Rydberg blockade on a 22-site patch of the maple-leaf lattice, at detuning Δ = 1.5

22 atoms sit on a triangular grid of spacing 1 (dots are empty):
 .   .   .   1   .   .
   .   .   .   2   .
 .   .   3   4   5   .
   .   6   7   8   .
 .   9   .  10  11   .
  12  13  14  15  16
17  18  19  20   .  21
   .   .  22   .   .
A radius of 1.3 blockades 40 pairs. No such pair may be doubly excited. In units of half the Rabi frequency, H = −Σ σˣᵢ − Δk on the allowed configurations, where k counts excited atoms and Δ = 1.5. Bound the lowest energy E₀.

Bounds, including those on Hψ/ψ, ⟨k⟩ and the cliques' levels, are rounded outwards (lower ones down, upper ones up). Widths come from the printed bounds.

Keeping the blockade only inside the cliques {1,2}, {3,6,7}, {4,5,8}, {9}, {10,11,15}, {12,17,18}, {13,14}, {16,21}, {19,20,22} enlarges the space, which can only lower the energy. Each clique is then a superatom whose drive grows as √size, with lowest level −(1.5 + √(2.25 + 4×3))/2 > −2.638, −(1.5 + √(2.25 + 4×2))/2 > −2.351 and −(1.5 + √(2.25 + 4×1))/2 = −2, so E₀ ≥ −5×2.638 − 3×2.351 − 2 = −22.243.

Off-diagonal elements are ≤ 0, so E₀ ≥ min Hψ/ψ for any ψ > 0 (Barta). The N(k) configurations with k excitations leave at most F(k) atoms free to be excited. Take ψ = 0.98ᵏ. Then Hψ/ψ (last column) is lowest for an excited set that leaves the most free:
k | N | such a set | its free atoms | F | −k/0.98 − 1.5k − 0.98F ≥
0 | 1 | {} | {1…22} | 22 | −21.56
1 | 22 | {1} | {3…22} | 20 | −22.13
2 | 191 | {1,21} | {3…15,17,18,19,20,22} | 18 | −22.69
3 | 846 | {1,5,21} | {3,6,7,9…15,17,18,19,20,22} | 15 | −22.27
4 | 2071 | {1,3,5,21} | {9…15,17,18,19,20,22} | 12 | −21.85
5 | 2840 | {1,3,5,9,17} | {10,11,14,15,16,19,20,21,22} | 9 | −21.43
6 | 2106 | {1,3,5,9,17,21} | {10,11,14,15,19,20,22} | 7 | −21.99
7 | 770 | {1,3,5,9,11,17,21} | {14,19,20,22} | 4 | −21.57
8 | 114 | {1,3,5,9,11,14,21,22} | {17,18} | 2 | −22.13
9 | 4 | {1,3,5,9,11,14,17,21,22} | {} | 0 | −22.69
So this ψ gives E₀ ≥ −22.69. From above, ψ = 1.2ᵏ weights the rows by N×1.44ᵏ ≈ 1, 31.7, 396, 2526, 8905, 17,585, 18,777, 9886, 2108, 106. The unrounded weights give ⟨k⟩ ≥ 5.497, so E₀ ≤ −(1.5 + 2/1.2)⟨k⟩ ≤ −17.40.

Now let ψ be any function of k. Barta gives E₀ ≥ −21.81 if every ratio r(k) = ψ(k+1)/ψ(k) has F(k)r(k) ≤ 21.81 − 1.5k − k/r(k−1). Rounding each down:
  r(0) = 21.81/22 → 0.991
  r(1) = (21.81 − 1.5 − 1/0.991)/20 → 0.965
  r(2) = (21.81 − 3 − 2/0.965)/18 → 0.929
  r(3) = (21.81 − 4.5 − 3/0.929)/15 → 0.938
  r(4) = (21.81 − 6 − 4/0.938)/12 → 0.962
  r(5) = (21.81 − 7.5 − 5/0.962)/9 → 1.012
  r(6) = (21.81 − 9 − 6/1.012)/7 → 0.983
  r(7) = (21.81 − 10.5 − 7/0.983)/4 → 1.047
  r(8) = (21.81 − 12 − 8/1.047)/2 → 1.084
and finally 21.81 − 13.5 − 9/1.084 ≈ 0.0074 ≥ 0. This is a tridiagonal eigenproblem with squared off-diagonals (k+1)F(k) = 22, 40, 54, 60, 60, 54, 49, 32, 18. Rayleigh's upper bound replaces F(k) by its mean (k+1)N(k+1)/N(k), giving 22, 2²×191/22 ≈ 34.7, 3²×846/191 ≈ 39.9, 4²×2071/846 ≈ 39.2, 5²×2840/2071 ≈ 34.3, 6²×2106/2840 ≈ 26.7, 7²×770/2106 ≈ 17.9, 8²×114/770 ≈ 9.48, 9²×4/114 ≈ 2.84.

Barta's and Rayleigh's bounds, each optimized separately, with parameters counted after symmetry and widths relative to the 5.4175 that driving provably gains below −13.5:
  ψ(k), from the two tridiagonal eigenvalues (9 parameters): [−21.8081, −17.5005], 80%
  a factor per excited atom (22 parameters, 0.2 s): [−21.0338, −18.8915], 40%
  × a function of k (30 parameters, 0.2 s): [−20.3264, −18.8949], 26%
  × a factor per free atom (48 parameters, 2 s): [−19.2281, −18.9141], 5.8%
  × pair factors at distance 2 in the blockade graph (91 parameters, 9 s): [−19.0869, −18.9152], 3.2%
  eigenvector (all 8965 configurations): [−18.9176, −18.9175]

Eigenvectors also give E₀ ≥ −17.3094 at Δ = 1.25 and −20.643 at 1.75. By concavity in Δ, the ground state's ⟨k⟩ lies between 4(18.9175 − 17.3094) = 6.4324 and 4(20.643 − 18.9175) = 6.902.